7 repelling beads joined by 9 springs

Classical beads a to g move in three dimensions. Each of the springs ab, ae, ag, bc, cd, cf, cg, de, df has the energy r²/2, and each of the 21 pairs of beads adds 1/r, r being their distance. Springs can cross. Enclose the lowest energy E₀.

Bounds are rounded outwards (lower ones down, upper ones up), the best c down, and energies in other dimensions up. Gaps come from the printed bounds.

For any w > 0, 1/r ≥ m(w) − wr²/2 with m = (3/2)w^(1/3), and equality at w = 1/r³. Giving each pair a weight w leaves Σ m(w) plus a quadratic form in the positions, with the matrix Ω = L − L(w), where L is the springs' graph Laplacian and L(w) that of the weights. So Ω ⪰ 0 proves E₀ ≥ Σ m(w).

Equal weights. The degrees are 3, 2, 4, 3, 2, 2, 2, and det(λ − L) = λ(λ − 2)(λ² − 6λ + 7)(λ³ − 10λ² + 29λ − 22). Its lowest nonzero root, 1.1864, must cover the eigenvalue 7w of L(w), so w = 0.1694 (rounded down) and E₀ ≥ 17.42.

Paths. There are 9, 11, 1 pairs at graph distances D = 1, 2, 3. Try w = c/D³. By Cauchy–Schwarz a pair's r² is at most D times the sum of r² along a shortest path, so it loads each spring there by c/D², shared equally among such paths. The loads, divided by c, are
ae bc cg de: 1 + 3/4 + (1/3)/9 = 1.787
cd: 1 + 3/4 = 1.75
cf: 1 + 2/4 + (2/3)/9 = 1.5741
ab ag: 1 + 2/4 + (1/3)/9 = 1.537
df: 1 + 1/4 + (1/3)/9 = 1.287
Loads up to 1 keep Ω ⪰ 0, so c ≈ 0.5596. The unrounded c gives m ≈ 1.2361, 0.6180, 0.4120 and E₀ ≥ 18.33. Testing Ω directly allows c = 0.6483, for 19.25.

Free weights. E is convex in the Gram matrix of the beads, so its minimum in 6 dimensions is easy to find, and its unrounded distances give the best w, here rounded down.
pairs | D | r | w | m
ab ag | 1 | 1.186 | 0.599 | 1.2644
ae | 1 | 1.279 | 0.477 | 1.1720
bc cg | 1 | 1.284 | 0.472 | 1.1679
cd | 1 | 1.194 | 0.587 | 1.2559
cf | 1 | 1.187 | 0.598 | 1.2637
de | 1 | 1.271 | 0.486 | 1.1793
df | 1 | 1.090 | 0.772 | 1.3760
ac | 2 | 1.619 | 0.235 | 0.9257
ad | 2 | 1.945 | 0.135 | 0.7695
bd dg | 2 | 2.066 | 0.113 | 0.7252
be eg | 2 | 2.014 | 0.122 | 0.7440
bf fg | 2 | 2.351 | 0.0769 | 0.6379
bg | 2 | 1.482 | 0.307 | 1.0119
ce | 2 | 1.842 | 0.16 | 0.8143
ef | 2 | 2.322 | 0.0798 | 0.6458
af | 3 | 2.645 | 0.054 | 0.5670
Ω has the diagonal 0.901, 0.31, 1.476, 0.794, 0.553, 0.342, 0.31, and exact elimination finds only the positive pivots 0.901, 0.132, 0.05, 0.323, 0.002, 0.002. So E₀ ≥ 20.059. Weights of 14 digits (<0.01 s) give 20.071568, and with the best of 150 descents in 3D,
20.071568 ≤ E₀ ≤ 20.071569.

Relative to the upper bound, the gap is 13% with equal weights, 8.7% with paths, 4.1% with the best c and under 0.0001% with free weights. The relaxed optimum spans 3 dimensions (numerically), with Σx² = 5.32, 2.94, 1.10 along its principal axes. The best energies found in 1D (24.6417) and in 2D (20.6624) obey the same bound.